A lower bound worked in full for SNO⁺ with O–N–S at 135°, (4e, 3o)

The model geometry is linear, with these bond lengths in Å: N–O 1.13; N–S 1.49. From there the angle O–N–S is set to 135°. H is the Coulomb Hamiltonian of 4 electrons in the 3 natural orbitals of a ¹A′ CASSCF/cc-pVDZ solution, with 13 inner orbitals (12 a′, 1 a″) kept full.

Orbitals (Cs labels; main atomic weights):
1 (a″): π(N–S); N 2p 52%, S 3p 40%
2 (a″): mixed π; O 2p 59%, S 3p 35%
3 (a″): π*(N–O, N–S); N 2p 42%, O 2p 31%

With E_pq = Σ_σ a†_pσ a_qσ, and leaving out the constant energy of the nuclei and inner orbitals, H = Σ h_pq E_pq + ½ Σ (pq|rs)(E_pq E_rs − δ_qr E_ps). The integrals below, rounded to whole millihartrees (mEh), define this finite model, whose lower bounds say nothing about the continuum. Those not related to them by permutation symmetry are zero.
h₁₁ = −2093, h₂₂ = −1946, h₃₃ = −1718, h₁₂ = −234, h₁₃ = 123, h₂₃ = −114
(11|11) = 472, (22|22) = 489, (33|33) = 498, (11|22) = 378, (11|33) = 436, (22|33) = 466
(12|12) = 91, (13|13) = 102, (23|23) = 163
(11|12) = 17, (11|13) = −76, (11|23) = −30, (12|13) = −42, (12|22) = 76, (12|23) = 90, (12|33) = 74, (13|22) = 12, (13|23) = 22, (13|33) = −45, (22|23) = 124, (23|33) = 79

Enclose its lowest singlet energy E by a trial state and a certificate short enough to check.

Energy bounds are rounded outwards (lower ones down, upper ones up), and floors on eigenvalues are rounded down. Gaps come from the printed energies.

The determinant Φ with occupations |220⟩ has E₀ = 2h₁₁ + 2h₂₂ + (11|11) + (22|22) + 4(11|22) − 2(12|12) = −5787. These orthogonal functions have its spin:
E₃₂²Φ/2, with coupling to Φ (23|23) = 163, lies −2h₂₂ + 2h₃₃ − (22|22) + (33|33) − 4(11|22) + 4(11|33) + 2(12|12) − 2(13|13) = 675 above it
E₃₁²Φ/2, with coupling to Φ (13|13) = 102, lies −2h₁₁ + 2h₃₃ − (11|11) + (33|33) − 4(11|22) + 4(22|33) + 2(12|12) − 2(23|23) = 984 above it
On Φ and these, H − E₀ has the lower triangle [0; 163, 675; 102, 91, 984]. The coefficients 1, −0.22, −0.08 give E ≤ −5787 − 45.8692/1.0548 ≤ −5830.48. Full CI, which is numerically exact, gives E ≤ −5830.494, so the correlation energy E₀ − E is 43.494 mEh.

On 4 electrons, H is a sum over pairs of K = (h + h′)/3 + v, where h and h′ act on the pair's two electrons and v is their repulsion. A singlet has on average 3 singlet and 3 triplet pairs. Each costs at least K's lowest eigenvalue for its spin (the D condition). The normalized pair 11 has 2×(−2093)/3 + 472 = −923.3, and 12 has (−2093 − 1946)/3 + 378 ± 91. Here are K's blocks, as rounded lower triangles, each with a floor on its eigenvalues that was proved by exact elimination.
Singlet 11, 12, 13, 22, 23, 33: [−923.3; −86.3, −877.3; −49.5, −110.0, −732.3; 91.0, −2.8, 127.3, −808.3; −59.4, 143.0, 18.0, 121.6, −592.3; 102.0, 31.1, −5.7, 163.0, 58.0, −647.3] ≥ −1077.7
Triplet 12, 13, 23: [−1059.3; −26.0, −936.3; 37.0, −26.0, −918.3] ≥ −1071.3
So E ≥ −3×1077.7 − 3×1071.3 = −6447.0, a gap of 1417% of the correlation energy.

Holes give the Q condition. The full shell has the Fock elements F₁₁ = −2093 + 472 + 2×378 − 91 + 2×436 − 102 = −186, F₂₂ = −1946 + 489 + 2×378 − 91 + 2×466 − 163 = −23, F₃₃ = −1718 + 498 + 2×436 − 102 + 2×466 − 163 = 319, F₁₂ = −15, F₁₃ = −64 and F₂₃ = 71, and the energy tr(h + F) = −5647. Its 2 holes have −F for h and the same repulsion, and form one singlet pair.
Singlet 11, 12, 13, 22, 23, 33: [844.00; 45.25, 678.00; −16.97, −143.00, 405.00; 91.00, 128.69, 127.28, 535.00; −59.40, 166.00, 111.00, 74.95, 333.00; 102.00, 31.11, 26.87, 163.00, 11.31, −140.00] ≥ −183.50
So E ≥ −5647 − 183.50 = −5830.50, which is exact but for rounding, since any state of one pair is allowed.